The best order of 6 unequal ions in a linear harmonic trap

6 classical particles move on the x axis: 3 of kind A (charge q = 1, trap energy 0.5x²), 1 of kind B (charge q = 6, trap energy 3x²) and 2 of kind C (charge q = 9, trap energy 4.5x²). A pair at distance r adds qq′/r. Find the order in the ground state, and enclose its energy E₀.

Bounds, including the cost of other orders, are rounded outwards (lower ones down, upper ones up) after allowing for numerical error, which can move even a round value, and the closest rival's energy is rounded down and its slack up. Percentages come from the printed bounds.

Clusters first. Write each trap energy as kx²/2. The k total 27, so Lagrange's identity bounds the trap energy below by Σ_pairs kk′r²/54, and each pair can be minimized alone.
pair | number | energy | best r | minimum
AA | 3 | (1/54)r² + 1/r | 3 | 0.5000
AB | 3 | (1/9)r² + 6/r | 3 | 3.0000
AC | 6 | (1/6)r² + 9/r | 3 | 4.5000
BC | 2 | r² + 54/r | 3 | 27.0000
CC | 1 | (3/2)r² + 81/r | 3 | 40.5000
So E₀ ≥ 131.99. The sum of a triple's three such pair energies has the minimum (certified as below) AAA 1.674 (×1), ABA 6.786 (×3), ACA 9.800 (×6), ACB 35.976 (×6), ACC 51.526 (×3), BCC 104.673 (×1). Each pair lies in 4 triples, and dividing the total by 4 gives E₀ ≥ 138.98. The 15 clusters of 4, divided by 6, give 145.56. The 6 clusters of 5, divided by 4, give 151.43.

In a fixed order each pair energy is convex in x′ − x, so it lies above its tangent at trial positions, a constant force qq′/r². The particles then decouple. With G the net force on one from the others, minimizing kx²/2 − Gx gives E ≥ E_trial − Σ (kx − G)²/(2k) for that whole order. Take AACCBA at −3.99, −3.21, −1.7, 0.45, 2.43, 3.89. For each later particle, a row gives the distance, the pair energy and the force on that particle.
A₁ | 0.78, 1.28205, 1.644 | 2.29, 3.93013, 1.716 | 4.44, 2.02703, 0.457 | 6.42, 0.93458, 0.146 | 7.88, 0.1269, 0.016
A₂ | 1.51, 5.96026, 3.947 | 3.66, 2.45902, 0.672 | 5.64, 1.06383, 0.189 | 7.1, 0.14085, 0.02
C₃ | 2.15, 37.67442, 17.523 | 4.13, 13.07506, 3.166 | 5.59, 1.61002, 0.288
C₄ | 1.98, 27.27273, 13.774 | 3.44, 2.61628, 0.761
B₅ | 1.46, 4.10959, 2.815
particle | G | kx | slack
A₁ | −3.979 | −3.99 | 6.1×10⁻⁵
A₂ | −3.184 | −3.21 | 0.00034
C₃ | −15.314 | −15.3 | 1.1×10⁻⁵
C₄ | 4.117 | 4.05 | 0.00025
B₅ | 14.46 | 14.58 | 0.0012
A₆ | 3.9 | 3.89 | 5.0×10⁻⁵
The rows' pair energies sum to 8.30069 + 9.62396 + 52.3595 + 29.88901 + 4.10959, and the trap adds 52.30910. The minimum for AACCBA is therefore in [156.5899, 156.5919].

trial for AACCBA | lower | upper | gap/E₀
equal spacing 1.6 from −4.4, matched to the equilibrium | 117 | 166 | 31%
equilibrium rounded to 0.1 | 156.12 | 156.68 | 0.36%
equilibrium rounded to 0.01 | 156.5899 | 156.5919 | 0.0013%
equilibrium rounded to 0.001 | 156.5914693 | 156.5914724 | 2.0×10⁻⁶%
Measured from the final upper bound, the cluster bounds leave 16%, 11%, 7.0% and 3.3%.

The closest rival, AABCCA, taken at −4.1, −3.35, −2.1, −0.18, 1.99, 3.74, has the unbalanced forces −0.022, 0.057, −0.112, −0.037, 0.139, −0.003, so it can't go below its energy less its slack, 157.027 − 0.005 = 157.022. Certifying all 30 orders (up to reflection) at their equilibria, in interval arithmetic, took 0.05 s. The table has the lowest 14 and the highest two.
rank | order | spacings | E, at least
1 | AACCBA | 0.78, 1.51, 2.15, 1.97, 1.46 | 156.5914716
2 | AABCCA | 0.75, 1.24, 1.92, 2.17, 1.75 | 157.027
3 | AAACCB | 0.72, 0.64, 1.37, 2.13, 2.04 | 157.413
4 | ABCACA | 1.46, 1.96, 1.24, 1.27, 1.73 | 157.75
5 | ABACCA | 1.44, 1.09, 1.24, 2.17, 1.75 | 157.75
6 | AACBCA | 0.78, 1.50, 1.87, 1.90, 1.74 | 157.81
7 | AACCAB | 0.78, 1.50, 2.14, 1.27, 1.13 | 157.84
8 | AACACB | 0.78, 1.49, 1.25, 1.24, 2.03 | 158.05
9 | AAABCC | 0.71, 0.62, 1.12, 1.88, 2.21 | 158.72
10 | AABCAC | 0.75, 1.24, 1.91, 1.25, 1.29 | 158.86
11 | ACACAB | 1.73, 1.27, 1.24, 1.26, 1.12 | 159.02
12 | AABACC | 0.75, 1.23, 1.05, 1.22, 2.20 | 159.07
13 | AAACBC | 0.72, 0.64, 1.36, 1.85, 1.93 | 159.10
14 | ACABCA | 1.73, 1.23, 1.02, 1.88, 1.73 | 159.19
29 | CAABAC | 1.17, 0.50, 0.93, 1.00, 1.23 | 163.88
30 | CAAABC | 1.14, 0.47, 0.46, 0.91, 1.87 | 164.63
The first equilibrium's energy is at most 156.5914717. So 156.5914716 ≤ E₀ ≤ 156.5914717, and the ground state is AACCBA. Any inequivalent order costs at least 0.43 more, about 0.27% of E₀.